The magnetization curve of the spin-½ Heisenberg chain of corner-sharing pentagons

Each cell n ∈ ℤ has spins aₙ, bₙ, cₙ and dₙ of length ½ (ħ = 1), and

H = H₀ − h Sᶻ_total, with H₀ = Σₙ [aₙ·bₙ + bₙ·dₙ + dₙ·aₙ₊₁ + 0.75 (aₙ·cₙ + cₙ·aₙ₊₁)].

Bound M, the ground state's Sᶻ per cell, for h ≥ 0.

Bounds on energies, M and h are rounded outwards (lower ones down, upper ones up). Widths come from the printed bounds.

Let e(h) be the ground-state energy per cell. At h = 2, the translates of

K = a₁·b₁ + b₁·d₁ + d₁·a₂ + 0.75 a₁·c₁ + 0.75 c₁·a₂ − aᶻ₁ − aᶻ₂ − 2 bᶻ₁ − 2 cᶻ₁ − 2 dᶻ₁

add up to H. The cluster also holds b₂ and c₂, which this operator leaves free but the sectors count. The lowest sectors of K begin at −3.1904 for total Sᶻ = −½ (35 states), −3.1904 for ½ (35), −3.1904 for 3/2 (21) and −3.097 for 5/2 (7). So e(2) ≥ −3.191.

Below, L ≤ e comes in the same way from clusters of up to ten spins, with the best added operator that cancels between translates. These are separate certificates, which are not printed, and L(2) = −3.15678 improves on the bound from K. A matrix-product state with ⟨H₀⟩ ≤ ε and magnetization m (both rounded safely) gives e ≤ U = ε − hm, rounded up. Reversing all spins shows that M ≥ 0 for h > 0. A ground state at h is a trial state at h′, so (h′ − h)M ≤ U(h) − L(h′), and the best h′ on each side gives the last column. A cluster certificate proves M = 2 for h > 2.367.

h | ε | m | U | L | proved M
0 | −1.5687 | 0 | −1.5687 | −1.588 | within ±0.26
0.2 | −1.5246 | 0.3712 | −1.5988 | −1.619 | 0.05 to 0.59
0.4 | −1.4794 | 0.5321 | −1.6922 | −1.716 | 0.36 to 0.69
0.6 | −1.4165 | 0.6573 | −1.8108 | −1.832 | 0.47 to 0.78
0.8 | −1.2699 | 0.8615 | −1.9591 | −1.9666 | 0.63 to 0.99
1 | −1.15665 | 1 | −2.15665 | −2.15696 | 0.950 to 1.001
1.2 | −1.15665 | 1 | −2.35665 | −2.35689 | 0.9984 to 1.0002
1.4 | −1.15665 | 1 | −2.55665 | −2.55685 | 0.99922 to 1.00022
1.6 | −1.15665 | 1 | −2.75665 | −2.75681 | 0.99948 to 1.00033
1.8 | −1.15665 | 1 | −2.95665 | −2.95679 | 0.9996 to 1.0007
2 | −1.15665 | 1 | −3.15665 | −3.15678 | 0.9997 to 1.0083
2.2 | −0.7441 | 1.1876 | −3.3568 | −3.3583 | 1.00 to 1.60
2.4 | 1.125 | 2 | −3.675 | −3.675 | 2

The trial energy −1.15665 − h exceeds L(1) by at most 0.00031 and L(2) by at most 0.00013, so 1 − 0.00031/(h − 1) ≤ M ≤ 1 + 0.00013/(2 − h) in between. For 1.25 ≤ h ≤ 1.75, this keeps M within 0.9987 to 1.0006, where 1 is 1/2 of saturation. The trial state at h = 1 has, averaged over n, ⟨aᶻₙ⟩ = −0.219, ⟨bᶻₙ⟩ = 0.380, ⟨cᶻₙ⟩ = 0.459, ⟨dᶻₙ⟩ = 0.380, ⟨aₙ·bₙ⟩ = −0.451, ⟨bₙ·dₙ⟩ = 0.097, ⟨dₙ·aₙ₊₁⟩ = −0.451, ⟨aₙ·cₙ⟩ = −0.234 and ⟨cₙ·aₙ₊₁⟩ = −0.234.

At h = 1.6, the rows 1 and 2 give (−2.15696 + 2.75665)/0.6 ≤ M ≤ (−2.75665 + 3.15678)/0.4. That interval depends on the cluster (a run of sites in the order a₁, b₁, c₁, d₁, a₂, …) as follows. The row a₁…c₂ beats the −3.191 of K on the same cluster, because K has only simple weights and no other added operator.

best of up to three clusters of each length, by the sum of both L | L(1) | L(2) | M(1.6) | width, as a part of saturation | time
a₁…a₂ | −2.411 | −3.191 | 0.57 to 1.09 | 26% | 0.08 s
b₁…c₂ | −2.202 | −3.192 | 0.92 to 1.09 | 8.5% | 0.1 s
a₁…c₂ | −2.186 | −3.1602 | 0.951 to 1.009 | 2.9% | 0.2 s
a₁…d₂ | −2.1594 | −3.1584 | 0.9954 to 1.0044 | 0.45% | 0.5 s
a₁…a₃ | −2.15757 | −3.15695 | 0.9984 to 1.0008 | 0.12% | 1 s
first table (up to 10 spins) | −2.15696 | −3.15678 | 0.99948 to 1.00033 | 0.043% | 9 s

The rounded table can't prove an exactly flat plateau, but it limits how wide one can be. A state of magnetization M has ⟨H₀⟩ ≥ L + hM for every row of the first table. To be a ground state it must lie at or below every trial energy, which is possible only between the fields listed here for chosen values of M.

M | ⟨H₀⟩ ≥ | lowest h | highest h
0 | −1.588 | 0 | (−1.5246 + 1.588)/0.3712 ≤ 0.18
1 | −1.15678 | (−1.15678 + 1.2699)/(1 − 0.8615) ≥ 0.81 | (−0.7441 + 1.15678)/(1.1876 − 1) ≤ 2.20